Bounds from the relative motion of a pair: 3 electrons (2 up, 1 down) in a 3D trap at coupling 2

In the 3D continuum and in oscillator units, 3 electrons (2 up, 1 down) have H = Σ (pᵢ² + rᵢ²)/2 + Σ 2/rᵢⱼ, with three pairs. Bound the lowest energy E.

Final and intermediate bounds are rounded outwards (lower ones down, upper ones up), with their coefficients rounded in the safe direction. Gaps come from the printed bounds.

1. Hall and Post's identity. Σ pᵢ² = ((Σ pᵢ)² + Σ (pᵢ − pⱼ)²)/3, and the same holds for positions. So H is the centre of mass, at 3/2, plus 2/3 of a sum over pairs of h = −∇² + r²/4 + 3/r. Total spin at least 1/2 makes at least 3·3·1/8 + 3/8 = 3/2 of the 3 pairs triplets on average, and those are odd in r. Odd levels lie higher, so that least number is the worst case.

2. The pair. If φu > 0 and Q = r(h − ε)(φu)/φ ≥ 0, then h ≥ ε at that angular momentum, by Barta's inequality. The polynomial u is the series solution of Q = 0, cut off and rounded down.
Even pairs are lowest at ℓ = 0.
ε = 3.29, φ = exp(−0.205r²): Q = −ru″ − (2 − 0.82r²)u′ + (3 − 2.06r + 0.0819r³)u.
Then u = 1 + 1.5r gives Q ≥ 2.44r − 1.86r² + 0.0819r³ + 0.122r⁴ ≥ r(r − 2.042)²(0.58014 + 0.122r), term by term.
Odd pairs are lowest at ℓ = 1.
ε = 3.92, φ = r·exp(−0.235r²): Q = −ru″ − (4 − 0.94r²)u′ + (3 − 1.57r + 0.0291r³)u.
Then u = 1 + 0.75r gives Q ≥ 0.68r − 0.473r² + 0.0291r³ + 0.0218r⁴ ≥ r(r − 2.29)²(0.1289 + 0.0218r), term by term.
Hence E ≥ 3/2 + 3.29 + 3.92 = 8.71.

3. A trial state. Fill the unit oscillator's orbitals, labelled by Cartesian quanta: (0,0,0) (1,0,0) for spin up; (0,0,0) for spin down. The pair distribution follows from the form factors ⟨a|e^(ik·r)|b⟩, quoted without e^(−x/2), where x = k²/2. Each mode contributes the Laguerre polynomial Lₙ(y) on the diagonal, and the squared modulus (m!/n!)y^(n−m)[Lₘ^(n−m)(y)]² between m < n quanta, with y half the square of that component of k. The squared form factors between different orbitals average to x/3 for (0,0,0)(1,0,0).
Averaged over directions, the square of the diagonal form factors' sum is 9 − 2x + x²/5.
Exchange removes the sum of all squared moduli, 2 + x²/5 (spin up) and 1 (spin down).
Halving the rest, Σ⟨e^(ik·rᵢⱼ)⟩ = (3 − x)e^(−x). By Fourier transformation, xʲe^(−x) adds to ⟨rˢ⟩ the Gaussian's value times (−s/2)(1 − s/2)…(j − 1 − s/2).
In Σ⟨1/rᵢⱼ⟩ the powers of x count as 1, 1/2 times √(2/π), which gives (3 − 1/2)·√(2/π) ≤ 1.9948.
No particle can lose a quantum, so the centre of mass is in its ground state, and the relative motion has the oscillator energy 1 + 3 = 4, half of it kinetic.

4. The upper bound. Stretching only the relative coordinates by t gives ⟨H⟩ ≤ 3/2 + 2/t² + 2t² + 3.9896/t. At t = 1.22, E ≤ 9.091.

Result: 8.71 ≤ E ≤ 9.091. The gap is 10.6% of the trial energy's rise above the free level, 9.091 − 11/2 = 3.591. The pair's numerical solution, which guided each ε, would raise 8.71 to 8.874 (uncertified).

Second case. 3 electrons (2 up, 1 down) have H = Σ (pᵢ² + rᵢ²)/2 + Σ 3.3/rᵢⱼ, with three pairs.

1. Hall and Post's identity. Σ pᵢ² = ((Σ pᵢ)² + Σ (pᵢ − pⱼ)²)/3, and the same holds for positions. So H is the centre of mass, at 3/2, plus 2/3 of a sum over pairs of h = −∇² + r²/4 + 4.95/r. Total spin at least 1/2 makes at least 3·3·1/8 + 3/8 = 3/2 of the 3 pairs triplets on average, and those are odd in r.

2. The pair.
Even pairs are lowest at ℓ = 0.
ε = 4.11, φ = exp(−0.165r²): Q = −ru″ − (2 − 0.66r²)u′ + (4.95 − 3.12r + 0.1411r³)u.
Then u = 1 + 2.4r gives Q ≥ 0.15 + 8.76r − 5.91r² + 0.141r³ + 0.338r⁴ ≥ r(r − 2.28)²(1.682 + 0.338r), term by term.
ε = 4.32, φ = exp(−0.23r²): Q = −ru″ − (2 − 0.92r²)u′ + (4.95 − 2.94r + 0.0384r³)u.
Then u = 1 + 2.47r + 1.54r² gives Q ≥ 0.01 + 0.0465r + 2.633r² − 1.656r³ + 0.09484r⁴ + 0.05913r⁵ ≥ r²(r − 2.568)²(0.39853 + 0.05913r), term by term.
Odd pairs are lowest at ℓ = 1.
ε = 4.68, φ = r·exp(−0.22r²): Q = −ru″ − (4 − 0.88r²)u′ + (4.95 − 2.48r + 0.0564r³)u.
Then u = 1 + 1.2r gives Q ≥ 0.15 + 3.46r − 1.92r² + 0.0564r³ + 0.0676r⁴ ≥ r(r − 2.812)²(0.43658 + 0.0676r), term by term.
ε = 4.786, φ = r·exp(−0.245r²): Q = −ru″ − (4 − 0.98r²)u′ + (4.95 − 2.336r + 0.0099r³)u.
Then u = 1 + 1.237r + 0.3787r² gives Q ≥ 0.002 + 0.00015r + 0.19719r² − 0.13250r³ + 0.012246r⁴ + 0.0037491r⁵ ≥ r²(r − 2.513)²(0.031088 + 0.0037491r), term by term.
The first polynomials give E ≥ 3/2 + 4.11 + 4.68 = 10.29, and the last E ≥ 3/2 + 4.32 + 4.786 = 10.606.

3. A trial state. As in the last case.

4. The upper bound. Stretching only the relative coordinates by t gives ⟨H⟩ ≤ 3/2 + 2/t² + 2t² + 6.5829/t. At t = 1.34, E ≤ 11.118.

Result: 10.606 ≤ E ≤ 11.118. Relative to the trial energy's rise above the free level, 11.118 − 11/2 = 5.618, the gaps are 14.7% (first polynomial) and 9.1% (last polynomial). The pair's numerical solution would raise 10.606 to 10.667 (uncertified).

Third case. 3 electrons (2 up, 1 down) have H = Σ (pᵢ² + rᵢ²)/2 + Σ 4.7/rᵢⱼ, with three pairs.

1. Hall and Post's identity. Σ pᵢ² = ((Σ pᵢ)² + Σ (pᵢ − pⱼ)²)/3, and the same holds for positions. So H is the centre of mass, at 3/2, plus 2/3 of a sum over pairs of h = −∇² + r²/4 + 7.05/r. Total spin at least 1/2 makes at least 3·3·1/8 + 3/8 = 3/2 of the 3 pairs triplets on average, and those are odd in r.

2. The pair.
Even pairs are lowest at ℓ = 0.
ε = 4.9, φ = exp(−0.13r²): Q = −ru″ − (2 − 0.52r²)u′ + (7.05 − 4.12r + 0.1824r³)u.
Then u = 1 + 3.5r gives Q ≥ 0.05 + 20.5r − 12.6r² + 0.182r³ + 0.638r⁴ ≥ r(r − 2.473)²(3.3375 + 0.638r), term by term.
ε = 5.16, φ = exp(−0.205r²): Q = −ru″ − (2 − 0.82r²)u′ + (7.05 − 3.93r + 0.0819r³)u.
Then u = 1 + 3.525r + 3.486r² gives Q ≥ 0.00525r + 13.613r² − 7.9011r³ + 0.28869r⁴ + 0.28550r⁵ ≥ r²(r − 2.719)²(1.8412 + 0.28550r), term by term.
ε = 5.253, φ = exp(−0.24r²): Q = −ru″ − (2 − 0.96r²)u′ + (7.05 − 3.813r + 0.0196r³)u.
Then u = 1 + 3.52r + 3.50r² + 1.21r³ gives Q ≥ 0.01 + 0.003r + 0.1124r² + 1.924r³ − 1.060r⁴ + 0.0686r⁵ + 0.02371r⁶ ≥ r³(r − 3.015)²(0.21157 + 0.02371r), term by term.
Odd pairs are lowest at ℓ = 1.
ε = 5.42, φ = r·exp(−0.19r²): Q = −ru″ − (4 − 0.76r²)u′ + (7.05 − 3.52r + 0.1056r³)u.
Then u = 1 + 1.7r gives Q ≥ 0.25 + 8.46r − 4.70r² + 0.105r³ + 0.179r⁴ ≥ r(r − 2.770)²(1.0966 + 0.179r), term by term.
ε = 5.57, φ = r·exp(−0.23r²): Q = −ru″ − (4 − 0.92r²)u′ + (7.05 − 3.27r + 0.0384r³)u.
Then u = 1 + 1.76r + 0.913r² gives Q ≥ 0.01 + 0.008r + 2.300r² − 1.268r³ + 0.06758r⁴ + 0.03505r⁵ ≥ r²(r − 2.9)²(0.270 + 0.03505r), term by term.
The first polynomials give E ≥ 3/2 + 4.9 + 5.42 = 11.82, and the last E ≥ 3/2 + 5.253 + 5.57 = 12.323.

3. A trial state. As in the last case.

4. The upper bound. Stretching only the relative coordinates by t gives ⟨H⟩ ≤ 3/2 + 2/t² + 2t² + 9.3756/t. At t = 1.45, E ≤ 13.123.

Result: 12.323 ≤ E ≤ 13.123. Relative to the trial energy's rise above the free level, 13.123 − 11/2 = 7.623, the gaps are 17.1% (first polynomial) and 10.5% (last polynomial). The pair's numerical solution would raise 12.323 to 12.405 (uncertified).